A waveguide of width 3 with two bulges

x | 0 | 2 | 4 | 5 | 6 | 12 | 18 | 20 | 23 | 25
ceiling | 3 | 2 | 3 | 1 | −2 | −3 | −3 | −5 | −1 | −4
floor | 0 | −2 | −3 | −5 | −5 | −4 | −5 | −6 | −5 | −7

Two hard walls run straight between these heights, and level beyond them. Bound the eigenvalues λₙ of −∇² below the continuum.

Bounds are rounded outwards (lower ones down, upper ones up), and all levels with the potential V are rounded down. Gaps and percentages come from the printed numbers.

The continuum's edge is π²/9 = 1.096623. A cross-section of width w costs at least V = π²/w², so the lowest level of −f″ + Vf is a lower bound. Trial states f(x) times the local transverse ground state instead see W = V + (π²(a² + ab + b²)/3 + (a − b)²/4)/w², where a and b are the floor's and ceiling's slopes. So every level of −f″ + Wf is an upper bound (Born–Huang).

x | w | a, b | Ww²
0 to 2 | 3 to 4 | −1, −1/2 | 19π²/12 + 1/16 = 15.69
2 to 4 | 4 to 6 | −1/2, 1/2 | 13π²/12 + 1/4 = 10.94
4 to 5 | 6 | −2, −2 | 5π² = 49.35
5 to 6 | 6 to 3 | 0, −3 | 4π² + 9/4 = 41.73
6 to 12 | 3 to 1 | 1/6, −1/6 | 109π²/108 + 1/36 = 9.989
12 to 18 | 1 to 2 | −1/6, 0 | 109π²/108 + 1/144 = 9.968
18 to 20 | 2 to 1 | −1/2, −1 | 19π²/12 + 1/16 = 15.69
20 to 23 | 1 to 4 | 1/3, 4/3 | 16π²/9 + 1/4 = 17.80
23 to 25 | 4 to 3 | −1, −3/2 | 31π²/12 + 1/16 = 25.56

At the energy edge − κ², the solution that decays on the left starts with f′/f = κ. By Sturm, a level lies lower exactly if f has a node or ends with f′/f < −κ. In unit steps, integrate with each step's least V at κ = 0.77, and with its largest W at κ = 0.1. The integration carries unrounded values.

to x | w there | least V | f′/f | largest W | f′/f
1 | 7/2 | 0.806 | 0.614 | 1.743 | 0.594
2 | 4 | 0.617 | 0.454 | 1.281 | 0.498
3 | 5 | 0.395 | 0.232 | 0.684 | 0.020
4 | 6 | 0.274 | −0.014 | 0.438 | −0.799
5 | 6 | 0.274 | −0.266 | 1.371 | −2.003
6 | 3 | 0.274 | −0.725 | 4.636 | node
7 | 8/3 | 1.097 | −0.579 | 1.405 | –
8 | 7/3 | 1.388 | 0.205 | 1.835 | –
9 | 2 | 1.813 | 0.993 | 2.497 | –
10 | 5/3 | 2.467 | 1.373 | 3.596 | –
11 | 4/3 | 3.553 | 1.734 | 5.619 | –
12 | 1 | 5.552 | 2.240 | 9.989 | –
13 | 7/6 | 7.251 | 2.595 | 9.968 | –
14 | 4/3 | 5.552 | 2.250 | 7.323 | –
15 | 3/2 | 4.386 | 1.976 | 5.607 | –
16 | 5/3 | 3.553 | 1.753 | 4.430 | –
17 | 11/6 | 2.936 | 1.568 | 3.588 | –
18 | 2 | 2.467 | 1.411 | 2.966 | –
19 | 3/2 | 2.467 | 1.402 | 6.973 | –
20 | 1 | 4.386 | 1.958 | 15.689 | –
21 | 2 | 2.467 | 1.430 | 17.796 | –
22 | 3 | 1.097 | 0.876 | 4.449 | –
23 | 4 | 0.617 | 0.534 | 1.977 | –
24 | 7/2 | 0.617 | 0.425 | 2.086 | –
25 | 3 | 0.806 | 0.504 | 2.840 | –

The first ends above −0.77 with no node, so no level is below 0.5037. The second has a node, so λ₁ ≤ 1.087. These and finer steps give these levels, where with V only the first is a bound:

step | levels with V | with W
1 | 0.5105, 0.9430, 0.9922 | 1.0839
1/4 | 0.5591, 1.0199, 1.0573 | 0.9756
1/32 | 0.5778, 1.0433, 1.0762 | 0.9491

Cutting off a lead 1.5 widths down with a Robin wall of coefficient κ leaves a tail that costs at least its threshold minus κ². So λₙ is at least the smaller of that and the cut region's n-th level, which finite elements bound by Lehmann–Goerisch. The same functions, with tails that decay at the rate κ, give upper bounds. Binding is the edge minus the upper bound.

n | κ | lower | upper | binding/edge | gap/binding
1 | 0.4832 | 0.863077 | 0.863082 | 21.3% | 0.0021%

Neumann cuts at x = 0 and 25 leave level 2 at or above 1.415, so exactly one level lies below the edge. Of the binding energy of λ₁, in steps of 1/32, V gives 222%, and W gives 63%. The stepped V also has two spurious levels.